13 repelling beads joined by 20 springs

Classical beads a to m move in three dimensions. Each of the springs ab, ad, bc, be, bm, cd, cf, de, dm, ef, fg, fk, gh, gj, hi, hk, hl, ij, jk, jl has the energy r²/2, and each of the 78 pairs of beads adds 1/r², r being their distance. Springs can cross. Enclose the lowest energy E₀.

Bounds are rounded outwards (lower ones down, upper ones up), the best c down, and energies in other dimensions up. Unless stated otherwise, gaps come from the printed bounds.

For any w > 0, 1/r² ≥ m(w) − wr²/2 with m = √(2w), and equality at w = 2/r⁴. Giving each pair a weight w leaves Σ m(w) plus a quadratic form in the positions, with the matrix Ω = L − L(w), where L is the springs' graph Laplacian and L(w) that of the weights. So Ω ⪰ 0 proves E₀ ≥ Σ m(w).

Equal weights. The degrees are 2, 4, 3, 4, 3, 4, 3, 4, 2, 4, 3, 2, 2, and det(λ − L) = λ(λ − 2)²(λ − 3)²(λ − 4)²(λ³ − 9λ² + 18λ − 4)(λ³ − 13λ² + 50λ − 52). Its lowest nonzero root, 0.2534, must cover the eigenvalue 13w of L(w), so w = 0.01949 (rounded down) and E₀ ≥ 15.39.

Paths. There are 20, 22, 12, 12, 8, 4 pairs at graph distances D = 1, 2, 3, 4, 5, 6. Try w = c/D⁴. By Cauchy–Schwarz a pair's r² is at most D times the sum of r² along a shortest path, so it loads each spring there by c/D³, shared equally among such paths. The loads, divided by c, are
cf ef fg fk: 1 + (10/3)/8 + 5/27 + 6/64 + 4/125 + 2/216 = 1.7369
bc be cd de gh gj hk jk: 1 + (25/12)/8 + (3/2)/27 + 2/64 + 2/125 + 1/216 = 1.3679
ab ad bm dm hi hl ij jl: 1 + (7/4)/8 + (1/2)/27 + 1/64 + 1/125 + 1/216 = 1.2655
Loads up to 1 keep Ω ⪰ 0, so c ≈ 0.576. The unrounded c gives m ≈ 1.0731, 0.2683, 0.1192, 0.0671, 0.0429, 0.0298 and E₀ ≥ 30.06. Testing Ω directly allows c = 0.6539, for 32.03.

Free weights. E is convex in the Gram matrix of the beads, so its minimum in 12 dimensions is easy to find, and its unrounded distances give the best w, here rounded down.
pairs | D | r | w | m | r in 3D
ab ad bm dm hi hl ij jl | 1 | 1.324 | 0.651 | 1.14105 | 1.33
bc be cd de gh gj hk jk | 1 | 1.362 | 0.581 | 1.07796 | 1.37
cf ef fg fk | 1 | 1.466 | 0.433 | 0.93059 | 1.46
ac ae cm em gi gl ik kl | 2 | 2.064 | 0.11 | 0.46904 | 1.83–2.36
am il | 2 | 1.738 | 0.219 | 0.66182 | 1.66
bd hj | 2 | 1.292 | 0.716 | 1.19666 | 1.28
bf df fh fj | 2 | 2.360 | 0.0645 | 0.35917 | 2.38
ce gk | 2 | 1.387 | 0.541 | 1.04019 | 1.35
cg ck eg ek | 2 | 2.763 | 0.0343 | 0.26192 | 2.75
af fi fl fm | 3 | 3.152 | 0.0202 | 0.20100 | 3.22
bg bk ch cj dg dk eh ej | 3 | 3.685 | 0.0108 | 0.14697 | 3.59–3.82
ag ak ci cl ei el gm km | 4 | 4.463 | 0.00504 | 0.10040 | 4.53
bh bj dh dj | 4 | 4.630 | 0.00435 | 0.09327 | 4.68
ah aj bi bl di dl hm jm | 5 | 5.409 | 0.00233 | 0.06826 | 5.41–5.60
ai al im lm | 6 | 6.184 | 0.00136 | 0.05215 | 6.33
Ω has the diagonal 0.221, 0.721, 0.544, 0.721, 0.544, 1.929, 0.544, 0.721, 0.221, 0.721, 0.544, 0.221, 0.221, and exact elimination finds only the positive pivots 0.221, 0.170, 0.135, 0.009, 0.005, 0.394, 0.152, 0.07, 0.004, 0.005, 0.003, 0.0006. So E₀ ≥ 37.41. Weights of 14 digits (0.03 s) give 37.44, and with the best of 150 descents in 3D,
37.44 ≤ E₀ ≤ 37.59.

Relative to the upper bound, the gap is 59% with equal weights, 20% with paths, 15% with the best c and 0.40% with free weights. The relaxed optimum spans 7 dimensions (numerically), with Σx² = 64.0, 1.51, 1.51, 0.961, 0.961, 0.835, 0.835 along its principal axes. The trial has Σx² = 66.5, 3.10, 3.10. Of the gap, from unrounded values, 1.2% is the quadratic form Ω, and the tangents lose 98.8%, led by the rows of ac (87.8%), am (4.2%) and ce (2.5%). The best energies found in 1D (52.09) and in 2D (39.45) obey the same bound.